Order of two Bloch levels at T in an orthorhombic lattice with space group Pnma

A particle in the infinite continuum has H = −∇² + V, with

V = 0.6 C₁ − C₂ − 0.5 C₃
C₁ = sin y sin z
C₂ = sin x sin y cos z
C₃ = sin 2x sin y

The coordinates are the phases bᵢ·r of the cell's reciprocal basis, so ∇² = ∂x² + 1.5∂y² + 2∂z², with energies in units of ħ²b₁²/2m. Reciprocal vectors G = (h, j, l) have integer entries, and |G|² = h² + 1.5j² + 2l².

At Bloch vector k = (0, 1/2, 1/2), sector A is odd under (x, y, z) → (−x + π, y + π, z + π) and (−x, −y, −z). Sector B is even under (−x + π, y + π, z + π), and odd under (−x, −y, −z). Bound their lowest levels, E_A and E_B, and Δ = E_B − E_A.

Bounds are rounded outwards (lower ones down, upper ones up), and each term in a sum's upper bound is rounded up. Percentages and bounds on Δ come from the printed numbers.

Term by term V ≥ −(0.6×1 + 1×1 + 0.5×1) = −2.1, and subdividing the cell proves V ≥ v = −1.49.

Sector A has symmetrized waves of kinetic energy 0.875, 1.875, 1.875, …, of which ten are needed.

function | kinetic energy t | mean square
f₁ = sin(y/2 + z/2) | 0.875 | 1/2
f₂ = sin x cos(y/2 + z/2) | 1.875 | 1/4
f₃ = sin(3y/2 − z/2) | 3.875 | 1/2
f₄ = sin 2x cos(y/2 − z/2) | 4.875 | 1/4
f₅ = sin x cos(3y/2 − z/2) | 4.875 | 1/4
f₆ = sin(y/2 − 3z/2) | 4.875 | 1/2
f₇ = sin x cos(y/2 − 3z/2) | 5.875 | 1/4
f₈ = sin 2x cos(3y/2 + z/2) | 7.875 | 1/4
f₉ = sin(3y/2 + 3z/2) | 7.875 | 1/2
f₁₀ = sin x cos(3y/2 + 3z/2) | 8.875 | 1/4

C₁f₁ = (1/4) f₁ + (1/4) f₃ − (1/4) f₆ − (1/4) f₉
C₂f₁ = (1/4) f₂ − (1/4) f₅ + (1/4) f₇ − (1/4) f₁₀
C₃f₁ = (1/2) f₄ − (1/2) f₈
Vf₁ = 0.15 f₁ − 0.25 f₂ + 0.15 f₃ − 0.25 f₄ + 0.25 f₅ − 0.15 f₆ − 0.25 f₇ + 0.25 f₈ − 0.15 f₉ + 0.25 f₁₀

So f₁ has energy θ = 0.875 + 0.15 = 1.025, and squared couplings (after normalization) w₂ = 0.25²/2 = 0.03125, w₃ = 0.15² = 0.0225, w₄ = 0.25²/2 = 0.03125, w₅ = 0.25²/2 = 0.03125, w₆ = 0.15² = 0.0225, w₇ = 0.25²/2 = 0.03125, w₈ = 0.25²/2 = 0.03125, w₉ = 0.15² = 0.0225 and w₁₀ = 0.25²/2 = 0.03125. Orthogonal to f₁, H ≥ t + v ≥ 1.875 − 1.49 = 0.385. By the Schur complement, any E below 0.385 with Σ w/(t + v − E) ≤ θ − E is a lower bound. At E = 0.33 the sum is 0.03125/0.055 + 0.0225/2.055 + 0.085/3.055 + 0.03125/4.055 + 0.05375/6.055 + 0.03125/7.055 ≤ 0.569 + 0.011 + 0.028 + 0.008 + 0.009 + 0.005 = 0.630, and θ − E = 0.695, so E_A ≥ 0.33. Temple's inequality gives nothing from f₁, since 0.385, the bound on the sector's second level, doesn't exceed θ. V averages −0.15 in f₂, so f₁ + u f₂ has energy (1.025 − 0.25 u + 0.8625 u²)/(1 + 0.5 u²), and u = 0.34 gives E_A ≤ 0.99.

Sector B starts at t = 0.875, 1.875, 1.875, …, of which ten are needed.

function | t | mean square
g₁ = sin(y/2 − z/2) | 0.875 | 1/2
g₂ = sin x cos(y/2 − z/2) | 1.875 | 1/4
g₃ = sin(3y/2 + z/2) | 3.875 | 1/2
g₄ = sin 2x cos(y/2 + z/2) | 4.875 | 1/4
g₅ = sin x cos(3y/2 + z/2) | 4.875 | 1/4
g₆ = sin(y/2 + 3z/2) | 4.875 | 1/2
g₇ = sin x cos(y/2 + 3z/2) | 5.875 | 1/4
g₈ = sin 2x cos(3y/2 − z/2) | 7.875 | 1/4
g₉ = sin(3y/2 − 3z/2) | 7.875 | 1/2
g₁₀ = sin x cos(3y/2 − 3z/2) | 8.875 | 1/4

C₁g₁ = −(1/4) g₁ − (1/4) g₃ + (1/4) g₆ + (1/4) g₉
C₂g₁ = (1/4) g₂ − (1/4) g₅ + (1/4) g₇ − (1/4) g₁₀
C₃g₁ = (1/2) g₄ − (1/2) g₈
Vg₁ = −0.15 g₁ − 0.25 g₂ − 0.15 g₃ − 0.25 g₄ + 0.25 g₅ + 0.15 g₆ − 0.25 g₇ + 0.25 g₈ + 0.15 g₉ + 0.25 g₁₀

Here θ = 0.875 − 0.15 = 0.725, and w₂ = 0.25²/2 = 0.03125, w₃ = 0.15² = 0.0225, w₄ = 0.25²/2 = 0.03125, w₅ = 0.25²/2 = 0.03125, w₆ = 0.15² = 0.0225, w₇ = 0.25²/2 = 0.03125, w₈ = 0.25²/2 = 0.03125, w₉ = 0.15² = 0.0225 and w₁₀ = 0.25²/2 = 0.03125. E must stay below 1.875 − 1.49 = 0.385. At E = 0.29 the sum is 0.03125/0.095 + 0.0225/2.095 + 0.085/3.095 + 0.03125/4.095 + 0.05375/6.095 + 0.03125/7.095 ≤ 0.329 + 0.011 + 0.028 + 0.008 + 0.009 + 0.005 = 0.390, and θ − E = 0.435, so E_B ≥ 0.29. Temple fails, as 0.385 ≤ θ. V averages 0.15 in g₂, so g₁ + u g₂ has energy (0.725 − 0.25 u + 1.0125 u²)/(1 + 0.5 u²), and u = 0.19 gives E_B ≤ 0.71.

So far −0.7 ≤ Δ ≤ 0.38, which leaves the order open. Now let P project on a sector's n functions of least kinetic energy, listed above or not. Ritz's upper bound ignores the rest. Schur's lower bound keeps the couplings to them, but lowers V to −1.49 among them. Aronszajn's lowers W = V + 1.49 ≥ 0 to WP(PWP)⁻¹PW, and also bounds the second level, which Temple's inequality needs.

sector | n | Ritz (upper) | Schur | Aronszajn | Temple | (upper − best lower)/splitting | time
A | 1 | 1.03 | 0.33 | 0.35 | no bound | 242% | 4 ms
A | 3 | 0.982 | 0.907 | 0.910 | 0.563 | 26% | 5 ms
A | 9 | 0.949 | 0.928 | 0.929 | 0.775 | 7.1% | 5 ms
A | 21 | 0.93357 | 0.93311 | 0.93311 | 0.92590 | 0.16% | 6 ms
A | 48 | 0.933178 | 0.933162 | 0.933162 | 0.932745 | 0.0057% | 11 ms
A | 115 | 0.93316389 | 0.93316386 | 0.93316386 | 0.93316310 | 1.1×10⁻⁵% | 30 ms
B | 1 | 0.73 | 0.29 | 0.32 | no bound | 146% | 5 ms
B | 3 | 0.702 | 0.633 | 0.637 | 0.503 | 23% | 4 ms
B | 9 | 0.674 | 0.646 | 0.647 | 0.560 | 9.6% | 5 ms
B | 21 | 0.65292 | 0.65267 | 0.65267 | 0.65052 | 0.089% | 6 ms
B | 48 | 0.652708 | 0.652694 | 0.652694 | 0.652503 | 0.0050% | 10 ms
B | 115 | 0.65269545 | 0.65269542 | 0.65269542 | 0.65269508 | 1.1×10⁻⁵% | 30 ms

Hence −0.28046847 ≤ Δ ≤ −0.28046841, and B is lower. Among all the levels at this k (uncertified), E_A is shared by bands 3 and 4 and E_B is shared by bands 1 and 2.

First-order perturbation theory gives Δ = −0.3. Second order gives 1.025 − 0.03125/1 − 0.0225/3 − 0.085/4 − 0.03125/5 − 0.05375/7 − 0.03125/8 ≈ 0.9472 for A, which is provably too high, by about 5.0% of |Δ|. For B it gives 0.725 − 0.03125/1 − 0.0225/3 − 0.085/4 − 0.03125/5 − 0.05375/7 − 0.03125/8 ≈ 0.6472, which is provably too low, by about 2.0% of |Δ|.

Against E_B ≈ 0.65270, at n = 9 the Ritz value, 0.67336, is 0.02066 too high and the Schur bound, 0.64670, is 0.00600 too low. The omitted part of the state has mean kinetic energy 7.1 and mean potential −0.1 (uncertified), where the bound assumes −1.49. Giving every omitted function the least of their kinetic energies, 5.875, makes the Schur bound 0.63707, which multiplies its error by 2.6. Using the floor −2.1 instead makes the Schur bound 0.64274, which multiplies its error by 1.7.